An exciton moving across a magnetic field

An electron and a hole with mass ratio m_h/m_e = 1.5 have pseudomomentum K = 0.8 across a field B = 0.2, which puts their guiding centres K/B = 4 apart. In units with reduced mass and Coulomb coupling 1, their relative motion has H = ½(p + A)² + 0.0048(x − 4)² + 0.0048y² − 1/r, with A = (−0.02y, 0.02x, 0). Enclose E, the second level with even parity under z → −z, in the 3D continuum.

Bounds, including intermediate ones, are rounded outwards (lower ones down, upper ones up). Gaps and percentages come from the printed numbers.

Expanded, H = H₀ − 1/r with H₀ = ½p² + 0.005ρ² − 0.0384x + 0.02L_z + 0.0768, where ρ² = x² + y². Its normal modes have Ω⁴ − 0.0208Ω² + 9.216e-5 = 0, or Ω = 0.08 and 0.12, and motion along z is free. So its spectrum in the sector starts at E₀ = 0.1.

Giving 0.39p² to the attraction puts its level n = 2 at −0.125/0.78. Then H₀ − 0.39p² has Ω⁴ − 0.0052Ω² + 3.240e-6 = 0, or Ω = 0.02690 and 0.06690; and a classical minimum of −0.01331, so it's at least 0.0335. Together, E ≥ −0.1268.

To prove E ≥ ε, show that H − ε has at most one negative eigenvalue. For a share t of the kinetic energy, write H − ε = [t(p² + λ²)/2 − 1/r] + W. The bracket is diagonal in the Sturmians, which are Coulomb functions with the common exponent λ and ⟨1/r⟩ = 1. Its entries are tλn − 1, with n = radial nodes + ℓ + 1, so only the first few are negative. If W ≥ 0, then W ≥ WP(PWP)⁻¹PW for any projector P (Aronszajn), and with P on a few Sturmians that leaves a finite matrix.

Now P takes all Sturmians with n ≤ N. The upper bound is Rayleigh–Ritz's in the same shells, with its own λ, and both are checked in interval arithmetic.
N | functions | λ | t | lower | upper | gap/binding | seconds, given λ
2 | 4 | 0.7 | 0.58 | −0.082 | −0.046 | 0.21 | 0.02
3 | 10 | 0.8 | 0.455 | −0.0751 | −0.0648 | 0.060 | 0.02
5 | 35 | 0.8 | 0.448 | −0.07200 | −0.07089 | 0.0065 | 0.04
7 | 84 | 0.8 | 0.447 | −0.071600 | −0.071493 | 6.2e-4 | 0.08
10 | 220 | 1 | 0.3 | −0.0715466 | −0.0715422 | 2.6e-5 | 0.2
14 | 560 | 1 | 0.3 | −0.071543636 | −0.071543598 | 2.2e-7 | 1
The binding energy obeys 0.171543598 ≤ E₀ − E ≤ 0.171543636, and relative gaps use its lower end. The earlier lower bound falls short of the best upper one by 32% (shared kinetic energy).

Keeping only the lowest angular momenta, at N = 10 and the same λ, with t searched afresh:
max ℓ | its weight in ψ at N = 14 (uncertified) | lower | upper
0 | 0.3530 | none found | 0.046
1 | 0.5478 | −0.097 | −0.052
2 | 0.0819 | −0.0747 | −0.0677
3 | 0.0141 | −0.07223 | −0.07063
4 | 0.0025 | −0.07170 | −0.07134

The best Ritz function's moments (uncertified) are ⟨1/r⟩ ≈ 0.286, ⟨x²⟩ ≈ 15.0, ⟨y²⟩ ≈ 4.11, ⟨z²⟩ ≈ 7.91, ⟨x⟩ ≈ 3.25 and ⟨L_z⟩ ≈ −0.448.

Other levels, bounded the same way:
sector | level | lower | upper | level − E ≥ | ≤
odd in z | 1 | −0.04247 | −0.04245 | 0.02907 | 0.02910
even in z | 1 | −0.41646 | −0.41642 | −0.34492 | −0.34487

Varying m_h/m_e, which leaves E₀ the same:
m_h/m_e | binding at least | at most
1.25 | 0.16983 | 0.16984
1.5 | 0.17154 | 0.17155
2 | 0.17590 | 0.17591
5 | 0.19734 | 0.19735